Sums of squares for the gap of a qubit chain with a matrix-product ground state

On an infinite chain with the states |0⟩, |1⟩, Ω has amplitudes ⋯A(s₁)A(s₂)⋯, where
A(0) = [[1,−3], [2,−2]]
A(1) = [[0,1], [2,2]]
In H = Σhᵢ, each h projects 3 adjacent sites on the kernel of their density matrix in Ω. Bound the bulk gap Δ.

All bounds are rounded outwards (lower ones down, upper ones up). The percentage width comes from the printed bounds, as does the percentage after “at least”, which is rounded down.

The entries of A(s₁)A(s₂)A(s₃) give the 3-site states that occur in Ω:
(1,1): |000⟩ + 6|001⟩ − 16|010⟩ − 10|011⟩ − 2|100⟩ − 4|101⟩ + 6|110⟩ + 4|111⟩
(1,2): 9|000⟩ + |001⟩ + 28|010⟩ − 16|011⟩ − 2|100⟩ − 2|101⟩ − 10|110⟩ + 6|111⟩
(2,1): −6|000⟩ − 4|001⟩ − 8|010⟩ − 4|011⟩ − 14|100⟩ − 20|101⟩ + 16|110⟩ + 12|111⟩
(2,2): 10|000⟩ − 6|001⟩ + 16|010⟩ − 8|011⟩ + 2|100⟩ − 14|101⟩ − 24|110⟩ + 16|111⟩
They span 4 of 8 dimensions. Products of length 2 span all 2×2 matrices and 3 sites have exactly 4 zero-energy states. So on any longer stretch those differ only by their end indices, and Ω is the infinite chain's only one. The range of h is the orthogonal complement, spanned by these vectors:
2|001⟩ + |011⟩ − 2|100⟩ − |110⟩
2|000⟩ + 2|001⟩ + |010⟩ + |011⟩ + 4|100⟩ − 4|101⟩ + 2|110⟩ − 2|111⟩
8|000⟩ + 3|011⟩ + 3|110⟩ + |111⟩
2|000⟩ − 4|001⟩ − 2|010⟩ − 3|011⟩ − 6|100⟩ − 4|101⟩ − 4|110⟩ − 11|111⟩

The transfer map E(X) = ΣA(s)XA(s)ᵀ is [[1,−3,−3,10], [2,−2,−4,8], [2,−4,−2,8], [8,0,0,8]] on X₁₁,X₁₂,X₂₁,X₂₂. From (x − 2)(x³ − 3x² − 114x − 144) = 0 its top eigenvalue is λ = 12.79, with left eigenvector L = [[1,−0.1596], [−0.1596,1.554]] and right R = [[1,0.8172], [0.8172,1.669]]. The next in modulus is −8.46, so the correlation length is 2.42.

One site has density matrix [[0.371,−0.147], [−0.147,0.629]]. A single mode Σₓe^(ikx)(Oₓ − ⟨O⟩)Ω is orthogonal to Ω, so Δ is at most its energy f/S, where f and S are the Fourier sums over all x of ⟨O₀†HOₓ⟩ and of the connected Cₓ = ⟨O₀†Oₓ⟩. Cₓ and S come from unrounded values. Leaving out each O that repeats a bound:
O | ⟨O⟩ | C₀, C₁, C₂ | f | k | S | Δ ≤
|0⟩⟨0| | 0.371 | 0.233, −0.0619, 0.0627 | 0.2526 + 0.1044 cos k − 0.02069 cos 2k | π | 0.7421 | 0.172
|0⟩⟨1| | −0.147 | 0.608, 0.0602, 0.0656 | 0.758 + 0.553 cos k + 0.0356 cos 2k | π | 0.821 | 0.294
|1⟩⟨0| | −0.147 | 0.349, 0.0602, 0.0656 | 0.599 + 0.333 cos k + 0.0727 cos 2k | π | 0.562 | 0.603
Optimizing a plane wave of one tensor B that replaces the A's on 1, 2, 3, 4, 5, 6 sites (4, 8, 16, 32, 64, 128 parameters, 0.1 s) gives Δ ≤ 0.11998, 0.11998, 0.11998, 0.11998, 0.11998, 0.11998 at k = π.

A short certificate, checked exactly, is M = 0.5{h₁,h₂} + 0.5{h₂,h₃} + {h₁,h₃} + 0.3h₁ + 0.35h₂ + 0.28h₃ ≥ 0, with h² = h. The anticommutators have total weight 1 at each distance up to 2, as in H², and farther terms commute and have products ≥ 0. So the translates of M add up to at most H² − 0.07H, and Δ ≥ 0.07.

Lower bounds. Let εₘ be the least nonzero level of m consecutive terms with open ends. Terms more than 2 apart commute, so their products are ≥ 0, and ‖h‖ ≤ 1. Squaring the block and adding its translates, as Knabe did, then gives Δ ≥ (mεₘ − 2²)/(m − 2), which no length below makes positive. More flexibly, a semidefinite program makes Σᵢⱼhᵢhⱼ/(m − |i − j|) − γΣhᵢ/m + Y⊗1 − 1⊗Y ≥ 0 on the block, where Y acts on the excited states of m − 1 terms, within each class of strings that they connect. Over all translates Y cancels and only distant products are missing, so H² ≥ γH and Δ ≥ γ.
m | largest matrix | εₘ ≥ | unknowns in Y | γ | seconds
3 | 32 | 0.4261 | 78 | 0.11964 | 0.02
4 | 64 | 0.3294 | 406 | 0.11981 | 0.1
5 | 128 | 0.2736 | 1830 | 0.11985 | 2
6 | 256 | 0.2361 | – | not run | 0.05
7 | 512 | 0.2113 | – | not run | 0.2

What mattered at m = 5. Each version of that inequality is limited by a worst block state (uncertified), whose products at distance 0, 1, … add up to about the best γ, in units of its energy. With Y = 0 it has 11, 24, 30, 24, 11% of its energy on successive terms, whereas Y forces equal shares.
version | products by distance | γ
Y = 0 | 1.0000, −0.7833, −0.1660, ≈0, ≈0 | 0.0507
no products beyond distance 2 | 1.000, −0.718, −0.162 | 0.11985
full | 1.000, −0.718, −0.162, ≈0, ≈0 | 0.11985

So 0.11985 ≤ Δ ≤ 0.11998, a width of 0.11% of the upper bound. The level ε₇ exceeds Δ by at least 76%. A ring of 14 sites has gap 0.11998 (uncertified).